A ground-state bootstrap for a spin-½ chain with XXZ and YY terms

Each site n ∈ ℤ has a spin ½, with Pauli matrices Xₙ, Yₙ, Zₙ, and

H = Σₙ [−XₙXₙ₊₁Zₙ₊₂ − 0.5 YₙYₙ₊₁].

Without a trial state, bound ⟨XₙXₙ₊₁Zₙ₊₂⟩ and the energy per site, e, in every translation-invariant ground state.

Bounds are rounded outwards (lower ones down, upper ones up). Widths and percentages come from the printed bounds.

A ground state is stationary and no local operator A can lower its energy, so ⟨[H, A]⟩ = 0 and ⟨A†[H, A]⟩ ≥ 0. Here

[H, Xₙ] = 2i(0.5Yₙ₋₁Zₙ + 0.5ZₙYₙ₊₁ − Xₙ₋₂Xₙ₋₁Yₙ),
[H, Yₙ] = 2i(Xₙ₋₂Xₙ₋₁Xₙ − Xₙ₋₁ZₙZₙ₊₁ − ZₙXₙ₊₁Zₙ₊₂),
[H, Zₙ] = 2i(−0.5Yₙ₋₁Xₙ − 0.5XₙYₙ₊₁ + Xₙ₋₁YₙZₙ₊₁ + YₙXₙ₊₁Zₙ₊₂).

A semidefinite program over locally translation-invariant density matrices on three spins gives only ⟨XₙXₙ₊₁Zₙ₊₂⟩ ≥ −1. Each line adds one equation, or the real part of one inequality, rescaled and with its strings translated to the origin. It was picked for its gain and brevity, from up to 12 violated ones tried at that step. Its value at the previous optimum and the program's new bound follow. Any last steps that gained almost nothing are left out.
- A = Y₁: ⟨X₁X₂Z₃⟩ ≥ 0 (was −1.00), and now ⟨XₙXₙ₊₁Zₙ₊₂⟩ ≥ −0.001.

Starting afresh from e ≤ 1.501:
- A = 3Z₁ + iX₁Y₂: ⟨10Y₁Y₂ − 3Y₁Y₃ + 22X₁X₂Z₃ − 6X₁Z₂X₃ + 6Z₁Z₂Z₃⟩ ≥ 3 (was −47.00), and now e ≤ 0.251.
- A = X₁ − 2iZ₁Y₂: ⟨5Y₁Y₂ − 2Y₁Y₃ + 5X₁X₂Z₃⟩ ≥ 2 (was −2.00), and now e ≤ 0.001.
No short condition was found that clearly improves ⟨XₙXₙ₊₁Zₙ₊₂⟩ ≤ 1.

The state may be averaged over complex conjugation and over the Pauli strings that commute with H, which settles many equations. With the remaining ones that fit the window (for single strings A within it), and the inequalities of all A on k adjacent spins, the bounds are as follows. Widths are those of e, relative to the estimate |e| ≈ 0.82168 from the trial state below.

spins | k | equations | ⟨XₙXₙ₊₁Zₙ₊₂⟩ | e | width / |e| | time
3 | 2 | 0 | −0.001 to 1 | −1.501 to −0.166 | 162% | 0.08 s
4 | 2 | 0 | −0.001 to 0.708 | −0.935 to −0.166 | 94% | 0.08 s
5 | 3 | 2 | 0.258 to 0.578 | −0.935 to −0.470 | 57% | 0.2 s
6 | 4 | 17 | 0.332 to 0.568 | −0.935 to −0.589 | 42% | 2 s
7 | 4 | 56 | 0.355 to 0.527 | −0.866 to −0.595 | 33% | 17 s

A matrix-product state of bond dimension 32 has ⟨XₙXₙ₊₁Zₙ₊₂⟩ = 0.4621 and proves e ≤ −0.82168. On seven spins:

conditions | ⟨XₙXₙ₊₁Zₙ₊₂⟩
equations only | −0.539 to 0.539
equations, k = 1 | −0.001 to 0.539
equations, k = 2 | 0.006 to 0.539
equations, k = 3 | 0.272 to 0.534
equations, k = 4 | 0.355 to 0.527
e ≤ −0.82168 only | 0.391 to 0.532
equations, k = 4, e ≤ −0.82168 | 0.439 to 0.514

On seven spins positivity alone gives e ≥ −0.866, and commutators add nothing to these digits. Without a trial state, the best bounds are 0.355 ≤ ⟨XₙXₙ₊₁Zₙ₊₂⟩ ≤ 0.527 and −0.866 ≤ e ≤ −0.595. They come from the first table's row for seven spins. The programs' certificates are not printed.